Weighted clusters for the mixed-spin (1/2, 1) XXZ model on the two-sublattice square-hexagon-dodecagon lattice, J = (1, 0.3, 0.8), Δ = −0.25

Spins 1/2 (A sites) and 1 (B sites) sit on the infinite square-hexagon-dodecagon lattice (4.6.12). Its 2D cell has twelve sites (A1 to A6, B1 to B6), and B5(0,1) is B5 shifted by (0,1) cells. Each cell's 18 bonds form three symmetry classes:
class 1, J₁ = 1: A1–B2, A2–B1, A3–B3, A4–B4, A5–B6, A6–B5 (making dimers)
class 2, J₂ = 0.3: A1–B1, A2–B2, A3–B5, A4–B6, A5–B4, A6–B3 (making dimers)
class 3, J₃ = 0.8: A1–B3, A2–B5(0,1), A3–B4, A4–B2, A5–B1(1,−1), A6–B6(−1,0) (making dimers)
H = Σ J (SˣᵢSˣⱼ + SʸᵢSʸⱼ + Δ SᶻᵢSᶻⱼ) counts each bond once, with Δ = −0.25 and ħ = 1. Bound the ground-state energy per site, e.

Bounds are rounded outwards (lower ones down, upper ones up), and the levels in the term-by-term sum down. Unless stated otherwise, gaps and percentages come from the printed numbers.

Let t₁, t₂, t₃ be the means of ⟨SˣSˣ + SʸSʸ⟩ over each class and z₁, z₂, z₃ those of ⟨SᶻSᶻ⟩ over each class. Then e = 0.5 t₁ + 0.15 t₂ + 0.4 t₃ − 0.125 z₁ − 0.0375 z₂ − 0.1 z₃. One bond splits by its total Sᶻ, with levels 0.0625 ± √(129/256), −0.125 in class 1; 0.01875 ± √(1161/25600), −0.0375 in class 2; 0.05 ± √0.3225, −0.1 in class 3. Term by term, e ≥ −(1/2) × 0.6474 − (1/2) × 0.1943 − (1/2) × 0.5179 = −0.6798.

Any state bounds e from above. These repeat a unit along the given cell vectors, perhaps with commuting or disjoint gates on top, so that interval arithmetic can evaluate them on the infinite lattice.
optimized unit | repeated by | e ≤
twelve unentangled spins | (1,0) (0,1) | −0.525 + 10⁻⁶
twelve spins with 18 commuting gates exp(−iθSᶻSᶻ), one a bond, in local axes | (1,0) (0,1) | −0.5522
two 12-site clusters | (1,0) (1,−2) | −0.5587
one 12-site cluster joined by four 3-site gates | (1,0) (0,1) | −0.5598

For Anderson's cluster bound, spread one cell's total couplings, 6 for t₁, 1.8 for t₂, 4.8 for t₃, −1.5 for z₁, −0.45 for z₂ and −1.2 for z₃, over the matching terms in a cluster, to make an operator W. Averaged over its symmetry copies, ⟨W⟩ = 12e in the ground state, so e ≥ λ/12 for its lowest eigenvalue λ. The weights can be tuned, and other terms added with weights that cancel over equivalent places, since neither changes that average. These are five of 38 clusters tried with tuned weights, each the best trade-off of bound and simplicity in its size range, except IV, picked as a weaker contrast:
I, A1 with its three neighbours: A1, B2, B3, B1
II, a class-3 bond with three of its four neighbours and one further site: A1, B3, B2, A3, B1, B4
III, B1 with its three neighbours and five further sites: B1, A2, A5(−1,1), A1, B2, B6(−1,1), B5(0,1), B4(−1,1), A6(0,1)
IV, a hexagon with three of its six neighbours: A1, B2, A4, B4, A3, B3, A2, A5, A6
V, a class-1 bond with its four neighbours and five further sites: A1, B2, A2, B1, A4, B3, A3, B4, A5(−1,1), B6, A5

The table has certified lower bounds on e, with the number of free weights in brackets. The gap is from a row's best bound to the best trial state's energy, relative to that energy's magnitude, 0.5598.
cluster | sites | bonds by class | equal weights | tuned weights | added one- and two-site terms | added three-site terms | gap | seconds
I | 4 | 1+1+1 | −0.5919 | none free | −0.5919 (2) | none free | 5.7% | 0.1
II | 6 | 2+1+2 | −0.5865 | −0.5822 (4) | −0.5811 (15) | −0.5811 (31) | 3.8% | 0.9
III | 9 | 4+3+3 | −0.5788 | −0.5730 (14) | −0.5720 (45) | −0.5720 (154) | 2.2% | 46
IV | 9 | 3+3+3 | −0.5813 | none free | none free | none free | 3.8% | 0.1
V | 11 | 5+4+4 | −0.5839 | −0.5711 (20) | −0.5704 (67) | not run | 1.9% | 60
On V, tuned weights close 53% of the gap from −0.5839 and added one- and two-site terms 2.9%.

Number the sites of II from 1 to 6. Each row's terms share its weight evenly.
for | terms | equal weight | mean in a ground state of that W | tuned weight
t₁ | 1–3 | 3 | −0.603 | 2.1
t₁ | 2–4 | 3 | −0.591 | 3.9
t₂ | 1–5 | 1.8 | −0.561 | 1.8
t₃ | 1–2 | 2.4 | −0.535 | 4.4
t₃ | 4–6 | 2.4 | −0.607 | 0.4
z₁ | 1–3 | −0.75 | −0.105 | 0.9
z₁ | 2–4 | −0.75 | −0.108 | −2.4
z₂ | 1–5 | −0.45 | −0.065 | −0.45
z₃ | 1–2 | −0.6 | −0.062 | −1.8
z₃ | 4–6 | −0.6 | −0.114 | 0.6
Equal weights let t₃ be −0.607 on 4–6 but −0.535 on the equivalent 1–2. Tuning gives these two terms the weights 0.40 and 4.4, and both means become −0.565 in a mixture of the tuned W's lowest states. For total Sᶻ = 0, 1, 2, 3, 4, W's lowest levels are −6.9862, −6.9320, −6.6647, −5.9912, −4.4899, and no other sector goes below the least of them. With these rounded weights, interval Cholesky factorization proves W ≥ −6.9863, so e ≥ −0.5822.

That optimum still tells apart operators that the lattice makes equivalent. Added terms equalize the sets (a), (b) and (c) in turn, each the best of up to four tried, using five of the eleven further free weights.
set | added terms | mean just before its turn | weight
(a) | SˣSˣ + SʸSʸ on 1–6 | −0.480 | 0.39
(a) | SˣSˣ + SʸSʸ on 3–4 | −0.509 | −0.39
(b) | Sᶻ₂Sᶻ₃ | −0.091 | 0.27
(b) | Sᶻ₂Sᶻ₆ | −0.074 | 0.58
(b) | Sᶻ₃Sᶻ₆ | −0.105 | −0.85
(c) | SˣSˣ + SʸSʸ on 2–3 | 1.065 | 0.37
(c) | SˣSˣ + SʸSʸ on 2–6 | 1.065 | 0.46
(c) | SˣSˣ + SʸSʸ on 3–6 | 1.055 | −0.83
The ten earlier weights are now 3.5, 2.5, 1.8, 4.63, 0.17, 0.28, −1.78, −0.45, −1.53, 0.33. With this rounding, W ≥ −6.9747, so e ≥ −0.5813, a gain of 0.0009. With unrounded weights, the three steps bring 57.5%, 16.2% and 26.3% of the gain. The table's −0.5811 comes from a separate certificate, with all 15 free weights tuned to seven decimals.

The best lower bound is the table's entry for V with added one- and two-site terms, whose certificate isn't printed. So −0.5704 ≤ e ≤ −0.5598, which is 0.0348 to 0.0454 below the unentangled state's −0.525. Quantum Monte Carlo on 768 sites at temperature 1/20 gives an uncertified −0.5618 ± 0.0002, 81% of the way from the lower bound to the upper.
uncertified mean | optimum of cluster V | best trial state | difference × coefficient in e
t₁ | −0.5877 | −0.5810 | 0.0034
t₂ | −0.4945 | −0.4578 | 0.0055
t₃ | −0.5576 | −0.5498 | 0.0031
z₁ | −0.0981 | −0.0926 | −0.0007
z₂ | −0.0268 | −0.0212 | −0.0002
z₃ | −0.0745 | −0.0686 | −0.0006
The last column adds up to 0.0105, which differs from cluster V's gap of 0.0106 owing to rounding.

Retuning cluster III, without added terms, at other values of Δ gives these bounds, beside some of its uncertified means:
Δ | e ≥ | z₁ | z₂ | z₃
−0.85 | −0.5319 | −0.05 | −0.04 | −0.05
−0.65 | −0.5433 | −0.07 | −0.04 | −0.06
−0.45 | −0.5571 | −0.08 | −0.04 | −0.07
−0.05 | −0.5910 | −0.11 | −0.04 | −0.08
0.15 | −0.6109 | −0.12 | −0.03 | −0.09
0.55 | −0.6563 | −0.15 | −0.03 | −0.11
Used as a trial state at another Δ, the original ground state has energy e + (0.5 z₁ + 0.15 z₂ + 0.4 z₃)(Δ + 0.25), which can't be below that row's bound. Since e ≤ −0.5598, Δ = 0.55 gives 0.5 z₁ + 0.15 z₂ + 0.4 z₃ ≥ (−0.6563 + 0.5598)/0.8 ≥ −0.121 and Δ = −0.85 gives 0.5 z₁ + 0.15 z₂ + 0.4 z₃ ≤ (−0.5319 + 0.5598)/(−0.6) ≤ −0.046.